The saturation field of a spin-(1, ½) Heisenberg strip with two sites, three triangles and one square per cell

Each cell n ∈ ℤ has spins aₙ and bₙ of lengths 1 and ½ (ħ = 1), and

H = H₀ − h Sᶻ_total, with H₀ = Σₙ [1.5 (aₙ·bₙ + bₙ·aₙ₊₁) − aₙ·aₙ₊₁ − aₙ·bₙ₊₁ − bₙ·aₙ₊₂].

Bracket h_sat, the least h at which the polarized state is a ground state.

Bounds are rounded outwards (lower ones down, upper ones up), but values after ≈ are rounded to the nearest.

The polarized state has ⟨H₀⟩ = 2 × 1.5 × 1/2 − 1 − 2 × 1/2 = −0.5 per cell. A magnon (one spin lowered by a step) of momentum k costs an eigenvalue of h + T, where the Hermitian matrix T has

T_aa = 1.5 − 2 cos k, T_bb = −1, T_ab = √2 (0.75 + 0.75 e^(−ik) − 0.5 e^(ik) − 0.5 e^(−2ik)).

With u = cos k, det(h + T) = h² − 2uh + 0.5h − 4u³ + 6u² + 5.75u − 7.75. This is h(h − 1.5) at k = 0 and (h − 1)(h + 3.5) at k = π. Over all k, the largest root in h occurs at k ≈ 0.516π. Below it a magnon lowers the energy, so h_sat ≥ h₁ = (−35 + 31√31)/54 ≈ 2.54816.

For each spin let ν = s − Sᶻ and β = S⁺/√(2s). Then, summing the quadratic form over sites, H = const + β†(h + T)β + V, with

V = Σₙ [1.5 [ν(aₙ)ν(bₙ) + ν(bₙ)ν(aₙ₊₁)] − ν(aₙ)ν(aₙ₊₁) − ν(aₙ)ν(bₙ₊₁) − ν(bₙ)ν(aₙ₊₂) + (h + 1.5) ν(aₙ)(ν(aₙ) − 1)/2].

Magnons attract through ν(aₙ)ν(aₙ₊₁), ν(aₙ)ν(bₙ₊₁) and ν(bₙ)ν(aₙ₊₂), so h₁ might not suffice.

From above, H is the sum of the translates of

K = (3/4) (a₁·b₁ + a₂·b₂ + b₁·a₂ + b₂·a₃) − (1/2) (a₁·a₂ + a₂·a₃) − a₁·b₂ − b₁·a₃ − h[(1/3) (aᶻ₁ + aᶻ₂ + aᶻ₃) + (1/2) (bᶻ₁ + bᶻ₂)],

whose polarized state lies below all its states with 1, 2, 3 and 4 magnons beyond h ≈ 2.9172, 2.725, 2.010 and 1.593 respectively (no larger number needs more than the highest of these), so h_sat ≤ 2.918. Adding to K the best terms that cancel between translates gives 2.54817.

So 2.54816 ≤ h_sat ≤ 2.54817, which is within 0.00001 of h₁. The upper bound comes from K with the best terms added, by a separate certificate that is not printed.

With coupling g on aₙ·aₙ₊₁ + aₙ·bₙ₊₁ + bₙ·aₙ₊₂:

g | h₁ | reached at | best upper bound on a₁…b₃
−0.25 | 3.7579 | k ≈ 0.198π | 3.7585
−0.5 | (25 + 20√10)/27 ≈ 3.2684 | k ≈ 0.423π | 3.2684
−1.5 | (−20 + 14√7)/9 ≈ 1.8934 | k ≈ 0.548π | 1.8934
−2 | 1.2562 | k ≈ 0.564π | 1.2562